Inner projections for a two-electron quantum dot, with screened Coulomb repulsion

Two electrons in ℝ² have H = ½(p₁² + p₂² + r₁² + r₂²) + V in oscillator units, with V = 20/(r + r³) at distance r. E is the lowest level with relative angular momentum 1 (a triplet) and an unexcited centre of mass.

Bounds are rounded outwards (lower ones down, upper ones up). Gaps come from the printed numbers.

Write the state as f(r) times the free r exp(−r²/4). On f, H = 3 + K + V, and means ⟨…⟩ have the weight r³ exp(−r²/2). Here Krᵏ = k rᵏ − k(k + 2) rᵏ⁻², so Kr = −3/r + r and Kr² = −8 + 2r². Its levels are 0, 2, 4, … ⟨Krᵏ⟩ = 0 and ⟨r⟩ = μ = (3/2)√(π/2) ≈ 1.879971 give ⟨r⁻¹⟩ = (1/3)μ, ⟨r²⟩ = 4, ⟨r³⟩ = 5μ, ⟨r⁴⟩ = 24, ⟨r⁵⟩ = 35μ, ⟨r⁶⟩ = 192 and ⟨r⁷⟩ = 315μ.

Schwarz's inequality gives V ≥ |g⟩⟨g|/⟨g²/V⟩ for any g. Choosing g = (K − ε)f makes this weaker repulsion solvable: it lifts as many of K's levels above ε as the quadratic form G = ⟨fg⟩ + ⟨g²/V⟩ has negative directions. Try f = 1 + (20/3)r, with Kf = −20/r + (20/3)r and 1/V = (r + r³)/20:
⟨f²⟩ = ⟨1 + (40/3)r + (400/9)r²⟩ = 1 + (40/3)μ + 1600/9 = 1609/9 + (40/3)μ
⟨f Kf⟩ = ⟨−20/r − 400/3 + (20/3)r + (400/9)r²⟩ = −(20/3)μ − 400/3 + (20/3)μ + 1600/9 = 400/9
⟨(r + r³)f²⟩ = ⟨r + (40/3)r² + (409/9)r³ + (40/3)r⁴ + (400/9)r⁵⟩ = μ + 160/3 + (2045/9)μ + 320 + (14000/9)μ = 1120/3 + (16054/9)μ
⟨(r + r³)f Kf⟩ = ⟨−20 − (400/3)r − (40/3)r² − (800/9)r³ + (20/3)r⁴ + (400/9)r⁵⟩ = 260/3 + (8800/9)μ
⟨(r + r³)(Kf)²⟩ = ⟨400/r + (400/3)r − (2000/9)r³ + (400/9)r⁵⟩ = (400/3)μ + (400/3)μ − (10000/9)μ + (14000/9)μ = (6400/9)μ.
So G ≈ 111.29 − 396.33ε + 186.34ε², negative from 0.333 to 1.794. Hence E − 3 ≥ 1.794.

At ε = 1.876, one level must be lifted:
f = 1 − 3.4r + 5.7r²
g = 10.2/r − 47.476 + 2.9784r + 0.7068r²
⟨fg⟩ ≈ ⟨10.2/r − 82.156 + 222.5368r − 280.033r² + 14.57376r³ + 4.02876r⁴⟩ ≈ −543.852
⟨g²/V⟩ ≈ ⟨5.202/r − 48.42552 + 120.9385r − 61.84484r² + 112.8244r³ − 13.2088r⁴ − 2.887082r⁵ + 0.2105133r⁶ + 0.02497831r⁷⟩ ≈ 543.581.
G ≈ −0.271 < 0, so E − 3 ≥ 1.876. Bazley's projection on 1, 2, 4, 8 and 16 of K's eigenfunctions gives 1.773, 1.8732, 1.8750, 1.87687 and 1.8771277.

Building f from the first n of 1, r, r², …, with Rayleigh–Ritz in the same, encloses E − 3. Gaps are relative to V's shift of this level, about 1.88.
n | lower | upper | gap | time
2 | 1.79 | 2.05 | 14% | 40 ms
3 | 1.87654 | 1.87731 | 0.041% | 7 ms
4 | 1.87692 | 1.87730 | 0.020% | 10 ms
6 | 1.877089 | 1.877146 | 0.0030% | 20 ms
8 | 1.87713556 | 1.87713641 | 4.5×10⁻⁵% | 30 ms
12 | 1.877136290 | 1.877136327 | 2.0×10⁻⁶% | 70 ms
So 4.877136290 ≤ E ≤ 4.877136327.